Effective mass along ∇z from the ground state's density, in a body-centred tetragonal lattice with space group I4₁/amd

In the infinite continuum, H = −∇² + (∇²√ρ)/√ρ has ground state √ρ, where

ρ = 1 − 0.25 C₁ − 0.5 C₂
C₁ = cos x cos z − sin y sin z
C₂ = cos 2x sin y sin z + cos x cos 2y cos z

The coordinates are the phases of the reciprocal basis vectors, in which ∇² = ∂x² + ∂y² + 0.75∂z². For small k along ∇z the lowest band is φ|k|². Bound φ = m/m*, which is also a mean-field condensate's superfluid fraction at this density.

Bounds are rounded outwards (lower ones down, upper ones up). Percentages come from the printed numbers.

For periodic u, the state √ρ exp(iκ(z + u)) has energy κ²J, where J = ⟨ρ|∇(z + u)|²⟩ is a mean over the cell. The best u is exact to order κ², so φ = min J/0.75. Subdividing the cell proves 0.24 ≤ ρ ≤ 1.76, so φ ≥ 0.24. By Cauchy–Schwarz, any conserved current also gives a lower bound. A uniform one gives φ ≥ 1/⟨1/ρ⟩ ≥ 0.88, and straight streamlines (Leggett) the mean of each line's harmonic mean, φ ≥ 0.89. At fixed z, ρ averages to 1, so no u(z) improves on φ ≤ 1.

Any u has a residual r = ∇·ρ∇(z + u), and correcting it would lower J by exactly ⟨r (−∇·ρ∇)⁻¹ r⟩. Replacing ρ there by its extremes puts the minimum between J − R/0.24 and J − R/1.76, where R = ⟨r (−∇²)⁻¹ r⟩. These nine waves are needed, with −∇²f = tf:

wave | t | mean square
f₁ = cos x sin z + sin y cos z | 1.75 | 1/2
f₂ = cos 2x sin y cos z − cos x cos 2y sin z | 5.75 | 1/4
f₃ = cos x sin y cos 2z | 5 | 1/8
f₄ = cos 2x sin 2z + cos 2y sin 2z | 7 | 1/2
f₅ = cos 3x sin y + cos x sin 3y | 10 | 1/2
f₆ = cos 3x sin y cos 2z − cos x sin 3y cos 2z | 13 | 1/4
f₇ = cos 4x sin 2z − cos 4y sin 2z | 19 | 1/2
f₈ = cos 3x sin 3y cos 2z | 21 | 1/8
f₉ = cos 4x cos 2y sin 2z + cos 2x cos 4y sin 2z | 23 | 1/4

∇z·∇C₁ = −0.75 f₁ and ∇z·∇C₂ = 0.75 f₂. So u = 0 has r = 0.1875 f₁ − 0.375 f₂ and R = 0.1875²×(1/2)/1.75 + 0.375²×(1/4)/5.75 ≈ 0.01616, giving 0.910 ≤ φ ≤ 0.988. Next vary u in f₁ and f₂.

−∇·(C₁∇f₁) = (5/2) f₃ + (7/8) f₄
−∇·(C₂∇f₁) = −(1/4) f₃ + (3/8) f₄ + (3/4) f₅ − (9/8) f₆
−∇·(C₁∇f₂) = (9/4) f₃ − (11/8) f₄ + (7/4) f₅ + (17/8) f₆
−∇·(C₂∇f₂) = −(5/8) f₃ − (7/16) f₄ − (13/8) f₆ + (19/16) f₇ + (21/8) f₈ − (23/16) f₉

With coefficients c₁ and c₂, J = 0.75 − 0.1875 c₁ + 0.1875 c₂ + 0.875 c₁² + 1.4375 c₂². Near its minimum, u = 0.11 f₁ − 0.07 f₂ has J ≈ 0.73388 and
r = −0.005 f₁ + 0.0275 f₂ + 0.0375 f₃ + 0.0840625 f₄ + 0.010625 f₅ − 0.0421875 f₆ − 0.0415625 f₇ − 0.091875 f₈ + 0.0503125 f₉.
Then R ≈ 0.000743 (its largest parts being 68% from f₄, 6.8% from f₈ and 6.1% from f₇), so 0.9743 ≤ φ ≤ 0.9780. The best u has the symmetry of ∇z·∇ρ, and all such waves up to a cutoff give:

symmetrized waves in u | J/0.75 ≤ | φ ≥ | φ ≤ | width/(1 − φ) | time
3 with t ≤ 5.75 | 0.9785 | 0.9750 | 0.9780 | 13% | 0.8 ms
7 with t ≤ 10 | 0.97776 | 0.97677 | 0.97763 | 3.8% | 0.6 ms
17 with t ≤ 19.75 | 0.97761 | 0.97713 | 0.97755 | 1.9% | 0.7 ms
39 with t ≤ 35.75 | 0.977480 | 0.977454 | 0.977477 | 0.10% | 1 ms
87 with t ≤ 61.75 | 0.9774718 | 0.9774701 | 0.9774716 | 0.0067% | 6 ms
192 with t ≤ 107.75 | 0.97747120 | 0.97747111 | 0.97747119 | 0.00036% | 8 ms

So 1.02304805 ≤ m*/m ≤ 1.02304814. Second order in ρ − 1 gives 1 − 0.01616/0.75, which is provably too high, by about 4.4% of 1 − φ. Along ∇x, φ lies in [0.9616, 0.9617], so that direction is heavier.

Changing the modulation gives:

ρ | second order | certified φ
1 − 0.125 C₁ − 0.25 C₂ | 0.9946 | [0.9945, 0.9946]
1 − 0.5 C₂ | 0.9918 | [0.9915, 0.9916]
1 − 0.25 C₁ | 0.9866 | [0.9863, 0.9864]